Two-electron density-matrix bounds for HBeBH₂ with Be–B at 2.3 Å, (8e, 11o)

The model geometry is planar C2v, with these bond lengths in Å: Be–B 1.89; Be–H1 1.35; B–H2, B–H3 1.21. Angles: B–Be–H1 180°, H2–B–Be 123°. From there Be–B is set to 2.3 Å, the pieces moving rigidly. H is the Coulomb Hamiltonian of 8 electrons in the 11 natural orbitals of a ¹A₁ CASSCF/def2-SVP solution, with 2 inner orbitals (2 a₁) kept full. This finite model is defined by its integrals in double precision, and its lower bounds say nothing about the continuum.

Orbitals (C2v labels; main atomic weights; outer means beyond the valence shells):
1 (a₁): σ(Be–H1); H1 1s 66%, Be 2s 28%
2 (a₁): σ(B–H); H2/H3 1s 50%, B 2s 33%
3 (b₂): σ(B–H); B 2p 50%, H2/H3 1s 49%
4 (a₁): σ(Be–B); B 2p 44%, B 2s 23%, Be 2s 18%
5 (a₁): σ*(Be–B, Be–H1); Be 2s 47%, B 2p 19%, B 2s 13%
6 (a₁): σ*(B–H); H2/H3 1s 48%, B 2s 29%
7 (b₂): σ*(B–H); H2/H3 1s 50%, B 2p 47%
8 (b₁): B 2pπ
9 (a₁): σ*(Be–H1); Be 2p 75%, H1 1s 16%
10 (b₂): outer B p
11 (b₁): partly outer

The determinant Φ with occupations |22220000000⟩ lies at −40.9428 hartree. E is H's lowest singlet eigenvalue, in millihartree (mEh) from there, and −E will be called the correlation energy. How closely does each positivity condition bound E, and what does it forbid?

Energy bounds are rounded outwards (lower ones down, upper ones up). The gaps and percentages that follow come from the printed numbers, and are rounded down where marked ≥.

⟨H⟩ is linear in the one- and two-electron density matrices (the moments), so its minimum under conditions that every state obeys is a lower bound, here certified in interval arithmetic. The minimizing moments are called the optimum. With annihilators a, occupations n = a†a and their total N, ⟨B†B⟩ ≥ 0 for any linear combination B of monomials aa (D), a†a† (Q) or a†a (G). For aaa (T1) or a†aa (T2), the three-electron terms cancel in ⟨B†B + BB†⟩ ≥ 0. The moments are spin-invariant, and obey the sum rules ⟨X(N − 8)⟩ = ⟨XS_z⟩ = 0 for X = 1 or a†a. So the 8 electrons form 10 singlet and 18 triplet pairs, and the 14 holes 28 and 63. The 1,225 distinct moments fill blocks of these sizes.
operators | A₁ | A₂ | B₁ | B₂
D, Q, spin 0 | 30 | 6 | 12 | 18
D, Q, spin 1 | 19 | 6 | 12 | 18
G, spin 0 | 49 | 12 | 24 | 36
G, spin 1 | 49 | 12 | 24 | 36
T1, spin 1/2 | 148 | 72 | 92 | 128
T1, spin 3/2 | 44 | 36 | 36 | 49
T2, spin 1/2 | 450 | 216 | 278 | 387
T2, spin 3/2 | 192 | 108 | 128 | 177

H couples Φ by V = 99 mEh to a function with occupations |22202000000⟩ that lies Δ = 794 above it, so those two alone reach about Δ/2 − √(V² + Δ²/4) = −12. Full CI (8,538 ¹A₁ functions) gives a state Ψ with the leading weights |22220000000⟩ 0.940, |22202000000⟩ 0.013, |21120110000⟩ 0.0060, |22200002000⟩ 0.0052, |02220000200⟩ 0.0038, |22020020000⟩ 0.0036 and occupations 1.981, 1.974, 1.974, 1.948, 0.039, 0.019, 0.019, 0.018, 0.016, 0.007, 0.004. Ψ proves E ≤ −80.169 and is numerically exact, so a lower bound's gap to that is its own slack. Among cheaper upper bounds, CISD (147 functions) gives −76.5, CISDT (782 functions) gives −77.0 and CISDTQ (2,640 functions) gives −80.104.

In the ladder, Pauli caps each spin orbital at one electron. An eigenvalue is the least value of a condition's mean square over B with coefficients of norm 1, and the last column has those below −10⁻⁵ of the next two conditions, at each optimum.
conditions | E ≥ | gap | gap over −E | seconds | eigenvalues
D | −3884 | 3803.831 | 4745% | 0.6 | Q −3.0, G −12
D+Pauli | −2613 | 2532.831 | 3159% | 0.7 | Q −1.0, G −5.8
DQ | −637 | 556.831 | 695% | 0.7 | G −2.0, T1 −0.43
DG | −98.13 | 17.961 | 22% | 0.9 | Q −0.022, T1 −0.022
DQG | −95.05 | 14.881 | 19% | 1 | T1 −0.0092, T2 −0.013
DQG+T1 | −89.47 | 9.301 | 12% | 2.6 | T2 −0.0055
DQG+T2 | −80.492 | 0.323 | 0.40% | 21 | T1 −0.00007
DQG+T1+T2 | −80.485 | 0.316 | 0.39% | 24 | –

D alone lets orbital 1 [σ(Be–H1)] hold 3.84 electrons, and Pauli closes 33% of the D gap.

The D+Pauli optimum violates Q, for example on orbital 1 [σ(Be–H1)]. For B = a†₁↑a†₁↓, B†B = (1−n₁↑)(1−n₁↓) = 1 − n₁↑ − n₁↓ + n₁↑n₁↓ has the mean 0.009 in Ψ, but −0.980 in that optimum. In all, Q closes 78% of the D+Pauli gap. Imposing this inequality alone gives E ≥ −2175, or 22% of the gain from Q.

The DQ optimum violates G, for example on orbitals 3 [σ(B–H)] and 4 [σ(Be–B)]. For B = a†₄↑a₃↓, B†B = n₃↓(1−n₄↑) = n₃↓ − n₃↓n₄↑ has the mean 0.025 in Ψ, but −0.217 in that optimum. In all, G closes 97% of the DQ gap. Imposing this inequality alone gains next to nothing. All of G on these 2 orbitals gives E ≥ −633, or 0.7% of the gain from G.

The DG optimum violates Q, for example on orbitals 3 [σ(B–H)], 4 [σ(Be–B)], 5 [σ*(Be–B, Be–H1)] and 8 [B 2pπ]. Take B₁ = a†₈↑a†₈↓, B₂ = a†₅↑a†₅↓, B₃ = a†₄↑a†₄↓ and B₄ = a†₃↑a†₃↓.
rounded mean of | Ψ | DG
B₁†B₁ = (1−n₈↑)(1−n₈↓) = 1 − n₈↑ − n₈↓ + n₈↑n₈↓ | 0.9894 | 0.9772
B₂†B₂ = (1−n₅↑)(1−n₅↓) = 1 − n₅↑ − n₅↓ + n₅↑n₅↓ | 0.9753 | 0.9743
B₃†B₃ = (1−n₄↑)(1−n₄↓) = 1 − n₄↑ − n₄↓ + n₄↑n₄↓ | 0.0223 | 0.0205
B₄†B₄ = (1−n₃↑)(1−n₃↓) = 1 − n₃↑ − n₃↓ + n₃↑n₃↓ | 0.0075 | 0.0085
B₁†B₂ = a₈↓a₈↑a†₅↑a†₅↓ = a†₅↑a†₅↓a₈↓a₈↑ | 0.0085 | 0.0106
B₁†B₃ = a₈↓a₈↑a†₄↑a†₄↓ = a†₄↑a†₄↓a₈↓a₈↑ | −0.0721 | −0.0839
B₁†B₄ = a₈↓a₈↑a†₃↑a†₃↓ = a†₃↑a†₃↓a₈↓a₈↑ | −0.0117 | −0.0516
B₂†B₃ = a₅↓a₅↑a†₄↑a†₄↓ = a†₄↑a†₄↓a₅↓a₅↑ | −0.1131 | −0.1216
B₂†B₄ = a₅↓a₅↑a†₃↑a†₃↓ = a†₃↑a†₃↓a₅↓a₅↑ | −0.0062 | 0.0039
B₃†B₄ = a₄↓a₄↑a†₃↑a†₃↓ = a†₃↑a†₃↓a₄↓a₄↑ | 0.0029 | −0.0028
For B = B₁ + B₂ + 7B₃ + 4B₄, the last column gives ⟨B†B⟩ = 0.9772 + 0.9743 + 49×0.0205 + 16×0.0085 + 2×0.0106 − 14×0.0839 − 8×0.0516 − 14×0.1216 + 8×0.0039 − 56×0.0028 = −0.3022, against 0.6208 in Ψ. In all, Q closes 17% of the DG gap. Imposing this 4×4 block alone gives E ≥ −98.09, or 1.3% of the gain from Q. All of Q on these 4 orbitals gives E ≥ −98.09, or 1.3% of that gain.

The DQG optimum violates T1, for example on orbitals 2 [σ(B–H)], 4 [σ(Be–B)], 6 [σ*(B–H)] and 8 [B 2pπ]. Take B₁ = a₈↑a₆↑a₄↑ and B₂ = a₈↑a₆↑a₂↑ (braces are anticommutators).
rounded mean of | Ψ | DQG
{B₁†, B₁} = n₄↑n₆↑n₈↑ + (1−n₄↑)(1−n₆↑)(1−n₈↑) = 1 − n₄↑ − n₆↑ − n₈↑ + n₄↑n₆↑ + n₄↑n₈↑ + n₆↑n₈↑ | 0.0187 | 0.0199
{B₂†, B₂} = n₂↑n₆↑n₈↑ + (1−n₂↑)(1−n₆↑)(1−n₈↑) | 0.0046 | 0.0006
{B₁†, B₂} = [n₆↑n₈↑ − (1−n₆↑)(1−n₈↑)]a†₄↑a₂↑ = −(1 − n₆↑ − n₈↑)a†₄↑a₂↑ | 0.0017 | 0.0054
In the last column the cross term's size exceeds the Cauchy–Schwarz limit √(0.0199×0.0006) = 0.0035. For B = B₁ − 3B₂, ⟨B†B + BB†⟩ = 0.0199 + 9×0.0006 − 6×0.0054 = −0.0071, against 0.0499 in Ψ. In all, T1 closes 37% of the DQG gap. Imposing this 2×2 block alone gains next to nothing. All of T1 on these 4 orbitals gains next to nothing.

The DQG optimum violates T2, for example on orbitals 2, 3 [σ(B–H)] and 4 [σ(Be–B)]. Take B₁ = a†₂↓a₄↑a₃↑ and B₂ = a†₂↓a₃↑a₂↑.
rounded mean of | Ψ | DQG
{B₁†, B₁} = (1−n₂↓)n₃↑n₄↑ + n₂↓(1−n₃↑)(1−n₄↑) = n₂↓ − n₂↓n₃↑ − n₂↓n₄↑ + n₃↑n₄↑ | 0.0083 | 0.0051
{B₂†, B₂} = n₂↑(1−n₂↓)n₃↑ + (1−n₂↑)n₂↓(1−n₃↑) | 0.0023 | 0.0003
{B₁†, B₂} = −[(1−n₂↓)n₃↑ − n₂↓(1−n₃↑)]a†₄↑a₂↑ = (n₂↓ − n₃↑)a†₄↑a₂↑ | −0.0001 | 0.0033
In the last column the cross term's size exceeds the Cauchy–Schwarz limit √(0.0051×0.0003) = 0.0012. For B = B₁ − 2B₂, ⟨B†B + BB†⟩ = 0.0051 + 4×0.0003 − 4×0.0033 = −0.0069, against 0.0179 in Ψ. In all, T2 closes 98% of the DQG gap. Imposing this 2×2 block alone gives E ≥ −95.02, or 0.2% of the gain from T2. All of T2 on these 3 orbitals gives E ≥ −94.70, or 2.4% of that gain.

The DQG+T1 optimum violates T2, for example on orbitals 2, 3 [σ(B–H)] and 4 [σ(Be–B)]. Take B₁ = a†₂↓a₄↑a₃↑, B₂ = a†₃↓a₄↑a₂↑ and B₃ = a†₄↓a₄↑a₃↑.
rounded mean of | Ψ | DQG+T1
{B₁†, B₁} = (1−n₂↓)n₃↑n₄↑ + n₂↓(1−n₃↑)(1−n₄↑) = n₂↓ − n₂↓n₃↑ − n₂↓n₄↑ + n₃↑n₄↑ | 0.0083 | 0.0063
{B₂†, B₂} = n₂↑(1−n₃↓)n₄↑ + (1−n₂↑)n₃↓(1−n₄↑) | 0.0086 | 0.0056
{B₃†, B₃} = n₃↑n₄↑(1−n₄↓) + (1−n₃↑)(1−n₄↑)n₄↓ | 0.0031 | 0.0024
{B₁†, B₂} = −[n₄↑ + (1−n₄↑)]a†₃↑a†₃↓a₂↓a₂↑ = −a†₃↑a†₃↓a₂↓a₂↑ | −0.0056 | −0.0061
{B₁†, B₃} = −[n₃↑n₄↑ − (1−n₃↑)(1−n₄↑)]a†₄↓a₂↓ = (1 − n₃↑ − n₄↑)a†₄↓a₂↓ | 0.0004 | 0.0029
{B₂†, B₃} = −[n₄↑ + (1−n₄↑)]a†₂↑a†₄↓a₃↓a₃↑ = −a†₂↑a†₄↓a₃↓a₃↑ | −0.0002 | 0.0002
For B = B₁ + B₂ − B₃, the last column gives ⟨B†B + BB†⟩ = 0.0063 + 0.0056 + 0.0024 − 2×0.0061 − 2×0.0029 − 2×0.0002 = −0.0041, against 0.0084 in Ψ. In all, T2 closes 97% of the DQG+T1 gap. Imposing this 3×3 block alone gives E ≥ −89.38, or 1.0% of the gain from T2. All of T2 on these 3 orbitals gives E ≥ −89.30, or 1.9% of that gain.

The optima's moments, here and above, are uncertified. In this selection, n with no arrow counts both spins, and S is an orbital's spin.
rounded mean of | Ψ | DQG+T1+T2 | DQG+T1 | DQG | DQ
n₁ | 1.981 | 1.981 | 1.980 | 1.979 | 1.135
n₂ | 1.974 | 1.974 | 1.970 | 1.967 | 1.422
n₃ | 1.974 | 1.973 | 1.966 | 1.963 | 1.290
n₄ | 1.948 | 1.947 | 1.935 | 1.932 | 1.296
n₅ | 0.039 | 0.040 | 0.044 | 0.044 | 0.612
n₆ | 0.019 | 0.020 | 0.021 | 0.024 | 0.372
n₇ | 0.019 | 0.019 | 0.022 | 0.025 | 0.334
n₈ | 0.018 | 0.019 | 0.030 | 0.031 | 0.591
n₉ | 0.016 | 0.016 | 0.016 | 0.016 | 0.684
n₁₀ | 0.007 | 0.007 | 0.010 | 0.011 | 0.112
n₁₁ | 0.004 | 0.005 | 0.006 | 0.006 | 0.153
a†₅↑a†₅↓a₄↓a₄↑ | −0.113 | −0.113 | −0.118 | −0.123 | −0.102
a†₈↑a†₈↓a₄↓a₄↑ | −0.072 | −0.073 | −0.074 | −0.075 | −0.057
a†₉↑a†₉↓a₁↓a₁↑ | −0.063 | −0.063 | −0.066 | −0.066 | −0.015
S₂·S₃ | −0.005 | −0.005 | −0.003 | −0.002 | 0.092
S₆·S₇ | −0.005 | −0.005 | −0.004 | −0.004 | 0.002

So −80.485 ≤ E ≤ −80.169. CISD provably holds at least 76.5/95.05 ≥ 80.4% of the correlation energy by DQG, and 76.5/80.485 ≥ 95.0% by DQG+T1+T2.